Random isotopes in a harmonic simple cubic lattice: the zero-point energy

Atoms of mass 1 on the infinite simple cubic lattice have one displacement x each. A site has 6 neighbours. A bond costs ½K(x_i − x_j)², with K = 1, and each site has a tether 2x². Independently, with probability 2/3, each atom has its mass multiplied by 3.
Bound the quantum ground-state energy per atom, e, with ħ = 1.

Bounds and ranges, including those in percent, are rounded outwards (lower ends down, upper ends up). Gaps and other percentages come from the printed bounds.

Let ξ = 1 or 1/3 be the factor on an atom's inverse mass, so that ξ_k = ⟨ξᵏ⟩ = 5/9, 11/27, 29/81, 83/243, 245/729. With D the force-constant matrix in mass-weighted coordinates, e = ½ tr √D per atom. This is 1.568652 to 1.568653 if every ξ = 1, and 0.905662 to 0.905663 if every ξ = 1/3. It is jointly concave in the ξ's and, as a trace norm, jointly convex in their square roots. By Jensen's inequality, the uniform crystal with ξ = 5/9 gives e ≤ 1.1693, and that with ξ = 0.5158 ≤ ⟨√ξ⟩² gives e ≥ 1.1265. The latter is also the energy of two pure domains, up to rounding.

At most μ₀ = 1 mode per atom can have ω > 0. The moments μ_k = tr Dᵏ per atom are sums over closed walks on the atoms. Staying has the weight 10/m, and stepping along a bond −K/m. Using one atom j times brings a factor ξ_j:
μ₁ = 10ξ₁ = 50/9
μ₂ = 100ξ₂ + 6ξ₁² = 1150/27
μ₃ = 1000ξ₃ + 180ξ₁ξ₂ = 32300/81
μ₄ = 10000ξ₄ + 2400ξ₁ξ₃ + 1206ξ₂² + 60ξ₁²ξ₂ + 24ξ₁⁴ = 8973278/2187
μ₅ = 100000ξ₅ + 30000ξ₁ξ₄ + 30300ξ₂ξ₃ + 1500ξ₁²ξ₃ + 1500ξ₁ξ₂² + 1200ξ₁³ξ₂ ≈ 44107.93

Now 2e sums ω over the modes, and μ_k sums ω²ᵏ. By Hölder's inequality, e ≤ ½√(μ₀μ₁) ≤ 1.1786 and e ≥ ½√(μ₁³/μ₂) ≥ 1.0032. Polynomials that are nonnegative for ω ≥ 0 and have no odd power beyond ω, summed over the modes, do better:
(ω − 2)²(ω − 3)²(ω² + 10ω + 31) = ω⁶ − 32ω⁴ + 583ω² − 1500ω + 1116 ≥ 0, so 3000e ≤ 1116μ₀ + 583μ₁ − 32μ₂ + μ₃, or e ≤ 1.1303.
ω(ω − 2)²(ω − 3)²(31ω³ + 310ω² + 1111ω + 1500) = 31ω⁸ − 842ω⁶ + 8623ω⁴ − 50004ω² + 54000ω ≥ 0, so 108000e ≥ 50004μ₁ − 8623μ₂ + 842μ₃ − 31μ₄, or e ≥ 1.1026.

Such polynomials with n double roots need the moments up to μ_2n, and the best roots are Gauss nodes. The moments are exact, from an expansion in the fluctuations of ξ with the listed number of terms.
n | μ_2n/μ_(2n−1) | terms | e ≥ | e ≤ | gap/upper bound | seconds from n − 1 to n
2 | 10.3 | 478 | 1.1158 | 1.1288 | 1.2% | 0.003
3 | 11.0 | 4074 | 1.12490 | 1.12730 | 0.21% | 0.01
4 | 11.3 | 32338 | 1.12650 | 1.12702 | 0.046% | 0.06
5 | 11.6 | 248256 | 1.126906 | 1.126988 | 0.0073% | 0.6
6 | 11.8 | 1882684 | 1.126958 | 1.126984 | 0.0023% | 6
In all, 1.126958 ≤ e ≤ 1.126984.

The random mixture lies 0.026% to 0.029% above two pure domains, so zero-point motion strictly favours demixing. At other probabilities, with n = 5:
probability | μ₁ | μ₂ | e ≥ | e ≤ | excess over domains
0.1 | 28/3 | 21676/225 | 1.502458 | 1.502488 | 0.006% to 0.009%
0.25 | 25/3 | 1475/18 | 1.403115 | 1.403185 | 0.014% to 0.020%
0.5 | 20/3 | 524/9 | 1.237438 | 1.237527 | 0.022% to 0.030%
0.75 | 5 | 209/6 | 1.071599 | 1.071689 | 0.017% to 0.027%
0.9 | 4 | 20.96 | 0.972014 | 0.972096 | 0.005% to 0.014%